3 + 7 unequal charges on the sphere S² with the long-range repulsion −r

10 classical particles lie on the unit sphere in ℝ³: 3 of kind A with charge q = 1 and 7 of kind B with charge q = 2. A pair at chord distance r has the energy qq′ times −r. Enclose the lowest total energy E₀.

Bounds are rounded outwards (lower ones down, upper ones up). Unless stated otherwise, gaps come from the printed bounds, and shares of the gap are rounded so that they add up.

With t = x·y = 1 − r²/2, two unit charges have f(t) = −(2 − 2t)^(1/2). The zonal polynomials of S² are P₁ = t, P₂ = (3t² − 1)/2, P₃ = (5t³ − 3t)/2, P₄ = (35t⁴ − 30t² + 3)/8, … By the addition theorem, Σ_ij z_i z_j P_k(t_ij) ≥ 0 for any weights z.

First take z = q. Then any h = Σ c_k P_k ≤ f with c₁, c₂, … ≥ 0 gives E₀ ≥ [289c₀ − 31h(1)]/2, as Σq = 17 and Σq² = 31. That is the Delsarte–Yudin problem for M = 289/31 ≈ 9.323 equal particles. If their low multipoles vanished, a particle's partners would have Σ t^j = M⟨t^j⟩ − 1, with the uniform average ⟨t^j⟩, that is −1, 2.1075, −1, 0.8645, −1, … The best h of degree m touches f at the nodes t of their Gauss or Radau rule, with weights w, and proves 15.5 Σ w f. The table uses the unrounded t and w.
m | t (w) | f(t) | lower bound
1 | −0.120 (8.32) | −1.497 | −193.09
2 | −1 (1.96), 0.151 (6.36) | −2.000, −1.303 | −189.273
3 | −0.681 (3.59), 0.305 (4.73) | −1.834, −1.179 | −188.493
4 | −1 (0.25), −0.637 (3.45), 0.314 (4.62) | −2.000, −1.809, −1.171 | −188.4722

A single h touches f at the same t for all pairs, whatever their charges. Instead give pairs of the kinds a and b their own h_ab = c_ab + Σ G_k[a, b] P_k ≤ f. If the matrices G_k are positive semidefinite, each multipole term T_k = ½ Σ_ij q_i q_j G_k[a_i, a_j] P_k(t_ij) is nonnegative, and E is a constant plus Σ_pairs qq′(f − h_ab) + Σ T_k. A certificate of degree 4, checked in interval arithmetic, is
h_AA = −1.34191 + 0.7829 P₁ + 0.1648 P₂ + 0.0599 P₃ + 0.0199 P₄
h_AB = −1.34558 + 0.7679 P₁ + 0.1461 P₂ + 0.0413 P₃ + 0.0081 P₄
h_BB = −1.35136 + 0.7532 P₁ + 0.1296 P₂ + 0.0289 P₃ + 0.0033 P₄
The G_k pass an exact positivity test, with determinants 9.9×10⁻⁶, 1.3×10⁻⁵, 2.5×10⁻⁵, 6.0×10⁻⁸. The constant is qq′c_ab for each pair, less ½q² Σ_k G_k[a, a] for each particle:
E₀ ≥ 3 × (−1.34191) + 42 × (−1.34558) + 84 × (−1.35136) − 1.5 × 1.0275 − 14 × 0.915 = −188.40558.

Semidefinite programs give the best certificates. The middle columns are the dual optimum's nearest shell with at least 0.05 partners, as t (partners), and are uncertified.
degree | A around A | A around B | B around B | lower bound | seconds
1 | −0.004 (2) | −0.073 (3) | −0.148 (6) | −193.06 | 0.09
2 | 0.327 (2) | 0.222 (2.16) | 0.106 (4.69) | −189.235 | 0.1
4 | 0.669 (0.97) | 0.431 (1.47) | 0.227 (3.67) | −188.3976 | 0.2
5 | 0.642 (1.19) | 0.434 (1.4) | 0.231 (3.69) | −188.3964 | 0.3
9 | 0.652 (1.43) | 0.424 (1.31) | 0.243 (3.64) | −188.3899 | 0.4
16 | 0.653 (1.4) | 0.424 (1.33) | 0.243 (3.63) | −188.3898 | 0.8

The best of 800 numerical descents (point group C3v) has its nearest pairs in these ranges (up to four in a row).
pairs | t (partners) | energy of all such pairs
A around A | −0.23 (2) | −4.71170
A around B | 0.51 (0.86), 0.42 (0.43), 0.35 (0.43), −0.62 (0.86) | −58.21897
B around B | 0.24 (2.57), 0.16 (0.86), −0.46 (0.86), −0.7 (0.86) | −125.44230
So −188.3898 ≤ E₀ ≤ −188.3729. Relative to the correlation energy (the 16.37 saved over random positions), the gap is 0.61% with a single h of degree 4, and with matrices 29% at degree 1, 5.3% at 2, 0.15% at 4, 0.14% at 5, 0.10% at 9 and 0.10% at 16.

From unrounded values, the last gap comes from f − h on AB pairs (42%), T₆ (17%), f − h on BB pairs (13%), T₃ (10%) and other terms, each no larger (18% in all). In the degree-16 certificate, the top eigenvectors of G₁, G₂, …, times the charges, weight a B 1.96, 1.75, 1.33, 0.7 times as much as an A, against the charge ratio 2.